A particle in a floor plan of 13 rectangles

· · A · ·
B C D E F
G H I · ·
J K L · ·
· M · · ·

The columns are 2, 1, 2, 2 and 4 wide, and the rows, from the top, 3, 1, 1, 1 and 4 high. Bound the lowest eigenvalue λ of the continuum −∇² in the lettered region, with ψ = 0 on its walls. Then bound the probabilities of some well-occupied rectangles.

Bounds, including those on probabilities, are rounded outwards (lower ones down, upper ones up). Gaps and the probabilities' ranges come from the printed bounds.

Enlarging the region lowers λ, so the enclosing 11×10 box gives λ ≥ π²(1/121 + 1/100) ≥ 0.1802. Rounding it into a disc of the same area 31 also lowers it (Faber–Krahn), so λ ≥ 2.4048²π/31 ≥ 0.5860. Along a wall-to-wall chord of length ℓ, the kinetic energy is at least π²/ℓ² per unit probability. Summed over the axis-parallel chords through a point, 1/ℓ² is 1/121 + 1/49 = 170/5929 in C; 1/121 + 1/36 = 157/4356 in D; 1/49 + 1/25 = 74/1225 in H and K; 1/36 + 1/25 = 61/900 in I and L; 1/121 + 1/9 = 130/1089 in B; 1/25 + 1/9 = 34/225 in G and J; and no less in A, E, F and M. So λ ≥ 170π²/5929 ≥ 0.2829.

The inscribed 5×3 rectangle BCDGHIJKL gives λ ≤ 34π²/225 ≤ 1.492. A better trial state mixes the normalized ground states of two rectangles, each extended by zero: u₁ on BCDGHIJKL (5×3, level 1.492) and u₂ on ADIL (2×6, level 2.742). Where they overlap, (∫uᵢuⱼ, ∫∇uᵢ·∇uⱼ) is (0.273, 0.184) for u₁u₂. These are rounded to the safe side, and ψ = 5u₁ + u₂ has ∫ψ² ≥ 28.73 and ∫|∇ψ|² ≤ 41.882, so λ ≤ 1.458.

Hersch's method gives each shared edge its own number p, and adds p∫ψ² over that edge to the energy on one side and −p∫ψ² on the other, which changes nothing in total. Each rectangle then separates into intervals with these Robin coefficients at their ends (∞ at walls), and λ is at least the lowest rectangle's level. The table gives each interval's two coefficients and its ground state, with rounded constants and coordinates measured within the rectangle, and adds up the exact levels, each rounded down.

rectangle | x ends: ground state | y ends: ground state | level ≥
A | (∞, ∞): sin(πx/2) | (−1.09, ∞): sinh(1.09(3−y)) | 2.467 − 1.182 = 1.285
B | (∞, −0.33): sin(0.488x) | (−0.63, ∞): sin(1.02(1−y)) | 0.238 + 1.031 = 1.269
C | (0.33, −0.35): cosh(0.369x + 1.4) | (−0.48, ∞): sin(1.19(1−y)) | −0.137 + 1.407 = 1.270
D | (0.35, 2.93): sin(0.842(2−x) + 0.28) | (−0.16, 1.09): cos(0.756y + 0.21) | 0.709 + 0.571 = 1.280
E | (−2.93, 2.93): exp(−2.93x) | (∞, ∞): sin(πy) | −8.585 + 9.869 = 1.284
F | (−2.93, ∞): sinh(2.93(4−x)) | (∞, ∞): sin(πy) | −8.585 + 9.869 = 1.284
G | (∞, −0.34): sin(0.475x) | (0.52, 0.63): cos(1.02y − 0.47) | 0.225 + 1.045 = 1.270
H | (0.34, 0.03): cos(0.581x − 0.53) | (0.53, 0.48): cos(0.964y − 0.50) | 0.337 + 0.929 = 1.266
I | (−0.03, ∞): sin(0.766(2−x)) | (0.62, 0.16): cos(0.831y − 0.64) | 0.586 + 0.690 = 1.276
J | (∞, −0.52): sinh(0.174x) | (∞, −0.52): sin(1.14y) | −0.031 + 1.309 = 1.278
K | (0.52, 0.35): cos(0.897x − 0.53) | (2.93, −0.53): sin(0.681y + 0.23) | 0.804 + 0.463 = 1.267
L | (−0.35, ∞): sin(0.460(2−x)) | (∞, −0.62): sin(1.03y) | 0.211 + 1.057 = 1.268
M | (∞, ∞): sin(πx) | (∞, −2.93): sinh(2.93y) | 9.869 − 8.585 = 1.284

Hence λ ≥ 1.266, set by H. Subdividing tightens this. Each row below uses the optimal p on its grid for the lower bound, and Rayleigh–Ritz with piecewise biquadratic functions for the upper one. Graded parts grow as 1:3:5:… from both ends.

parts per side | numbers p | functions | lower | upper | gap/upper | time
1 | 16 | 33 | 1.273 | 1.375 | 7.4% | 10 ms
2 equal | 84 | 169 | 1.296 | 1.356 | 4.4% | 20 ms
4 equal | 376 | 753 | 1.319 | 1.348 | 2.2% | 60 ms
8 equal | 1584 | 3169 | 1.331 | 1.345 | 1.0% | 0.3 s
8 graded | 1584 | 3169 | 1.3375 | 1.3435 | 0.45% | 0.3 s
16 graded | 6496 | 12993 | 1.3414 | 1.3432 | 0.13% | 1.0 s

The certificate's 1.266 closes 90% of the gap between Faber–Krahn's 0.5860 and the upper bound 1.3432.

Add a potential ±v where the ground state has probability P. As a trial state it gives λ(±v) ≤ λ ± vP, so with λ ≤ 1.3432, Hersch's lower bounds on λ(+v) and λ(−v) confine P.

place | v | λ(+v) ≥ | λ(−v) ≥ | proved range of P | best trial state
I | 0.2 | 1.3801 | 1.2967 | 18.4% to 23.3% | 20.8%
H | 0.5 | 1.4374 | 1.2312 | 18.8% to 22.4% | 20.6%
G | 0.2 | 1.3657 | 1.3114 | 11.2% to 15.9% | 13.6%
D | 0.2 | 1.3644 | 1.3130 | 10.6% to 15.1% | 12.7%